Periodic minorants for the fluxonium potential 2φ² + 16 cos φ

A Josephson junction shunted by an inductor, at half a flux quantum, has H = 4n² + V in units of its charging energy, with V = 2φ² + 16 cos φ. Here n = −i d/dφ, and φ runs over the whole line. Bound the two lowest levels, E₀ and E₁.

Bounds, including those on π² and E₁ − E₀, are rounded outwards (lower ones down, upper ones up). Gaps come from the printed numbers.

Replacing the cosine by −16 leaves an oscillator of frequency √32, so E₀ ≥ −13.18 and E₁ ≥ −7.52. To do better, take a whole number M, put z = cos(φ/M), and keep the first J of the positive terms in φ² = M²[2(1 − z) + (1/3)(1 − z)² + (4/45)(1 − z)³ + …], for |φ| ≤ πM. Neumann cuts at ±πM only lower the levels, so in each parity the lesser of the inner level and the least V outside is a lower bound. With M = 2, V > 62.4 outside, as π² > 9.8, and J = 1 gives V ≥ 32z² − 16z inside. The inner problem's lowest even and odd states ψ have the sign of a factor G, so μₜ = ∫zᵗGψ dφ are moments of a positive measure (Handy and Bessis). Write (H − E)Gh(z) = GR, with primes for d/dz. Then ∫GRψ dφ = 0 is their recursion.
For E₀, with G = 1 and μ₀ = 1:
  R = (z² − 1)h″ + zh′ + (32z² − 16z − E)h
  32μₜ₊₂ − 16μₜ₊₁ + [t² − E]μₜ − t(t − 1)μₜ₋₂ = 0
  μ₂ = (E + 16μ₁)/32
  μ₃ = (E + 14μ₁ + 2Eμ₁)/64
  μ₄ = (64 + 4E + E² + 48μ₁ + 32Eμ₁)/1024
At E = 3.1,
  h = z⁸ − 50z⁷ + 154z⁵ + 40z⁴ − 193.8z³ − 96.5z² + 91.3z + 61.42
  h′ = 8z⁷ − 350z⁶ + 770z⁴ + 160z³ − 581.4z² − 193z + 91.3
  h″ = 56z⁶ − 2100z⁵ + 3080z³ + 480z² − 1162.8z − 193
  R = 32z¹⁰ − 1616z⁹ + 860.9z⁸ + 2633z⁷ − 1240z⁶ − 1369z⁵ + 528.8z⁴ + 242.18z³ − 62.21z² − 11.65z + 2.598
R is positive for −1 < z < 1, with minimum 0.061 at z ≈ 0.215. As h > 0 too, the local energy E + R/h exceeds E, and E₀ > 3.1 (Barta).
For E₁, with G = sin(φ/4) and μ₀ = 1:
  R = (z² − 1)h″ + (2z + 1)h′ + (32z² − 16z + 0.25 − E)h
  32μₜ₊₂ − 16μₜ₊₁ + [0.25(2t + 1)² − E]μₜ + tμₜ₋₁ − t(t − 1)μₜ₋₂ = 0
  μ₂ = (−1 + 4E + 64μ₁)/128
  μ₃ = (−9 + 4E + 46μ₁ + 8Eμ₁)/256
  μ₄ = (761 + 24E + 16E² − 1152μ₁ + 512Eμ₁)/16384
At E = 2.9,
  h = z⁶ + 10z⁵ − 2z⁴ − 21z³ − 3.7z² + 13z + 7.1
  h′ = 6z⁵ + 50z⁴ − 8z³ − 63z² − 7.4z + 13
  h″ = 30z⁴ + 200z³ − 24z² − 126z − 7.4
  R = 32z⁸ + 304z⁷ − 184.65z⁶ − 360.5z⁵ + 202.9z⁴ + 70.85z³ − 32.195z² − 3.45z + 1.585
R is positive for −1 < z < 1, with minimum 0.11 at z ≈ −0.316. Also h > 0, so E₁ > 2.9.

The table has the best bounds found for other M and J too, each with an exactly checked h. Diagonalization guides the choice of M, E and the highest moment, and the times leave out the lower orders run first. The gap is from E₀'s lower bound to its best upper bound, which is given below, relative to E₁ − E₀ ≈ 0.0795.

M | J | highest moment in either parity | E₀ ≥ | E₁ ≥ | gap | seconds
2 | 1 | 12 | 3.1 | 3.1 | 25 | 0.2
2 | 2 | 12 | 4.61 | 4.68 | 5.6 | 0.2
3 | 1 | 16 | 4.24 | 4.29 | 10 | 0.3
3 | 3 | 20 | 5.042 | 5.121 | 0.20 | 0.4
4 | 4 | 32 | 5.05727 | 5.13678 | 0.0041 | 1
5 | 8 | 40 | 5.057593522 | 5.137112697 | 2.9×10⁻⁷ | 4

For M = 3 and J = 3 the potential is 62.4z³ + 10.8z² − 100.8z + 43.6. Moments up to z⁴, z⁸, z¹², z¹⁶ and z²⁰ give E₀ ≥ −0.2, 3.3, 5.008, 5.041 and 5.042.

From above, a Gaussian of variance v, and φ times it, have the energies
  1/v + 2v + 16 exp(−0.5v)
  3/v + 6v + 16(1 − v) exp(−0.5v)

oscillator states of each parity | v | E₀ ≤ | E₁ ≤
1 | 1.4 | 11.46 | 7.37
4 | 0.5 | 5.114 | 5.1391
12 | 0.5 | 5.057593545 | 5.137112720
45 | 0.3 | 5.057593545 | 5.137112720

So the best bounds put the transition energy E₁ − E₀ in [0.079519152, 0.079519198].